Lower bounds from spin-reflection positivity for a 12-site piece of the triangular lattice in the attractive Hubbard model

The sites, with one orbital each, lie on a triangular grid:

 1   2   3
   4   5   6   7   8
 9  10      11  12

The 20 nearest-neighbour bonds are 1–2–3, 4–5–6–7–8, 9–10, 11–12, 1–4, 2–4, 2–5, 3–5, 3–6, 4–9, 4–10, 5–10, 6–11, 7–11, 7–12 and 8–12. The Hamiltonian is H = −t Σ hᵢⱼ + U Σ nᵢ↑nᵢ↓, where hᵢⱼ = Σσ (c†ᵢσ cⱼσ + h.c.) hops along a bond. Here t = 1 and U = −8, so energies are in units of t.

E(N) is the lowest energy of this finite lattice model with N electrons. We certify E(12) and its even neighbours.

Bounds are rounded outwards (lower ones down, upper ones up), unless marked ≈. Differences and percentages come from the printed numbers, and errors marked < are rounded up.

Every multiplet of 12 electrons has a state with six of each spin. Its amplitudes form a 924×924 matrix W, indexed by the up and down occupations a and b. H acts as L(W) = TW + WT + D∘W, where T is the one-body operator for six spinless fermions, ∘ multiplies entries and D(a, b) = −8a·b. So D is minus a Gram matrix.

Replacing a Hermitian W by |W| can't raise that term and changes no other, so some lowest state has W₀ ⪰ 0 (Lieb). If W ≻ 0 and L(W) ⪰ eW, then E(12) tr(W₀W) = tr(W₀L(W)) ≥ e tr(W₀W). This matrix form of Barta's bound needs only 924×924 factorizations for 853,776 amplitudes. The one-electron levels are −3.6874, −2.9004, −1.5434, −0.9740, −0.2181, 0.5371, 0.6002, 1.2230, 1.3933, 1.5647, 1.8315 and 2.1735. W = 1 has L(W) = 2T − 48, so the lowest six give e ≈ 2×(−8.7862) − 48 = −65.5724. The best determinant found gives −51.97597 and a converged Lanczos vector −53.63593. Errors below are measured from the latter, as shares of the correlation energy between the two, 1.65996.

The matrix exp(−βT) is a number-projected BCS state, and multiplying its entries by exp(−gD), a Gutzwiller factor, keeps it positive. With tr W² = 1 and δ = 10⁻⁷ added to the diagonal, the largest e and the Rayleigh quotient bracket E(12) (a dash is below −200):

β | g = 0 | g = 0.05 | g = 0.1 | g = 0.2 | g = 0.3
0.1 | [−59.8, −51.4] | [−61.4, −50.5] | [−62.7, −49.7] | [−65, −48.8] | [−65, −48.3]
0.2 | [−55.8, −52.87] | [−58.2, −52.1] | [−60.2, −51.1] | [−62.9, −49.5] | [−65, −48.7]
0.3 | [−72, −52.91] | [−55.7, −52.95] | [−58.1, −52.1] | [−61.7, −50.2] | [−64, −49.0]
0.5 | [−151, −51.2] | [−62.9, −53.13] | [−55.3, −53.13] | [−59.7, −51.2] | [−62.6, −49.6]
1 | [–, −47.1] | [−88, −51.3] | [−60.3, −53.17] | [−57.5, −52.2] | [−61.1, −50.3]
2 | [–, −44.2] | [−106, −49.2] | [−72, −52.0] | [−62.8, −52.4] | [−61.9, −50.6]

The best lower bound here, at β = 0.5 and g = 0.1, errs by 100%, and the best upper bound, at β = 1 and g = 0.1, by 28%. Lanczos vectors grown from W = 1 needn't be positive, so δ is tuned for their lower bounds.

steps | least eigenvalue of W | δ | E(12) ≥ | error | E(12) ≤ | error
4 | −0.005 | 0.03 | −56.66 | 182% | −53.065 | 34%
8 | −0.009 | 0.03 | −56.51 | 173% | −53.473 | 9.8%
12 | −0.007 | 0.1 | −59.84 | 374% | −53.585 | 3.1%
16 | −0.007 | 0.1 | −60.53 | 415% | −53.619 | 1.0%
24 | −8×10⁻⁴ | 0.003 | −57.11 | 209% | −53.6343 | 0.098%
32 | −3×10⁻⁴ | 0.001 | −57.20 | 215% | −53.63560 | 0.020%
48 | 10⁻⁵ | 10⁻⁴ | −54.44 | 48% | −53.63593 | <0.0007%

After 164 Lanczos steps, W's eigenvalues begin 0.370, 0.265, 0.223, 0.183 and 0.170. With δ = 10⁻⁹ it proves −53.63596 ≤ E(12) ≤ −53.63593, in 16 s. Other sectors go the same way.

N | size of W | free electrons | E(N) ≥ | E(N) ≤ | E(N) − E(N − 2)
6 | 220 | −16.2624 | −29.3159 | −29.3158 | –
8 | 495 | −18.2104 | −37.7806 | −37.7805 | [−8.4648, −8.4646]
10 | 792 | −18.6466 | −45.8922 | −45.8921 | [−8.1117, −8.1115]
12 | 924 | −17.5724 | −53.6360 | −53.6359 | [−7.7439, −7.7437]
14 | 792 | −16.3720 | −61.1792 | −61.1791 | [−7.5433, −7.5431]
16 | 495 | −13.9260 | −68.4886 | −68.4885 | [−7.3095, −7.3093]

So at N = 12 the next pair costs 0.2004 to 0.2008 more than the last, against 0.1262 for free electrons.